Temple and Schur bounds for Cr₃ as a triangle

All 3 sites are Cr³⁺ (s = 3/2). H = Σ J Sᵢ·Sⱼ over 3 bonds (model values, cm⁻¹):
J = 16 on 2–3
J = 14 on 1–3
J = 12 on 1–2
Bound E(S), the lowest energy of total spin S, and find the ground state's spin.

Bounds are rounded outwards (lower ones down, upper ones up), and the terms of Schur's sum are rounded up. Errors and differences come from the printed numbers.

With S(…) summing spins, H is H₀ = 12 S₁·S₂ + 14 S(1,2)·S₃ plus V = 2 S₂·S₃. If S(1,2) has spin a, H₀ has Kambe's levels ε = −a(a+1) + 7 S(S+1) − 71.25. Also 2 S₂·S₃ ≥ −2×(3/2)×(3/2 + 1) = −7.5.

By Weyl, a sector's nth level is at least its nth ε − 7.5; ρ is this bound for n = 2. Its first Kambe state has ⟨H⟩ = η ≥ E, where each bond of V adds J × projection factors × the dot product of the groups it joins. V's squared elements w to other states follow from 6j symbols, and only nonzero ones are listed. Temple gives E ≥ η − Σw/(ρ − η) if η < ρ. The Schur complement gives E ≥ L if L < ρ and Σ w/(ε − 7.5 − L) ≤ η − L.

S = 3/2, 4 multiplets: a = 3 at ε = −57, 2 at −51, 1 at −47, 0 at −45.
  η = −57 + 2×(1/2)×(−6) = −63, and ρ = −58.5.
  To a = 2 at −51: w = 2²×63/80 = 3.15
  Temple: E ≥ −63 − 3.15/4.5 ≥ −63.700.
  Schur: L = −63.616 works, as 3.15/5.116 ≤ 0.6158 ≤ 0.616.

S = 1/2, 2 multiplets: a = 2 at ε = −72, 1 at −68.
  η = −72 + 2×(1/2)×(−9/2) = −76.5, and ρ = −75.5.
  To a = 1 at −68: w = 2²×3/4 = 3
  Temple: E ≥ −76.5 − 3/1 ≥ −79.500.
  Schur: L = −77.803 works, as 3/2.303 ≤ 1.3027 ≤ 1.303.

Diagonalization certifies −63.3624 ≤ E(3/2) ≤ −63.3623. Errors from that upper end, relative to η − E ≈ −63 + 63.3623 = 0.3623, with Schur and Ritz keeping the lowest Kambe states exactly:
  Weyl: ≥ −64.5 (314%)
  Temple: ≥ −63.700 (93%)
  1 state: ≥ −63.616 (70%), ≤ −63 (100%)
  2 states: ≥ −63.380 (4.9%), ≤ −63.337 (7.0%)
  3 states: ≥ −63.3638 (0.41%), ≤ −63.3605 (0.50%)
Second-order perturbation theory, −63 − 3.15/6 ≈ −63.525, is too low by 45% of η − E.

For other spins Weyl gives E(5/2) ≥ −29.5 from a = 3, E(7/2) ≥ 19.5 from a = 3, E(9/2) ≥ 82.5 from a = 3. So S = 1/2 is lowest, by between −63.3624 + 76.5 = 13.1376 and −63.3623 + 77.803 = 14.4407 cm⁻¹.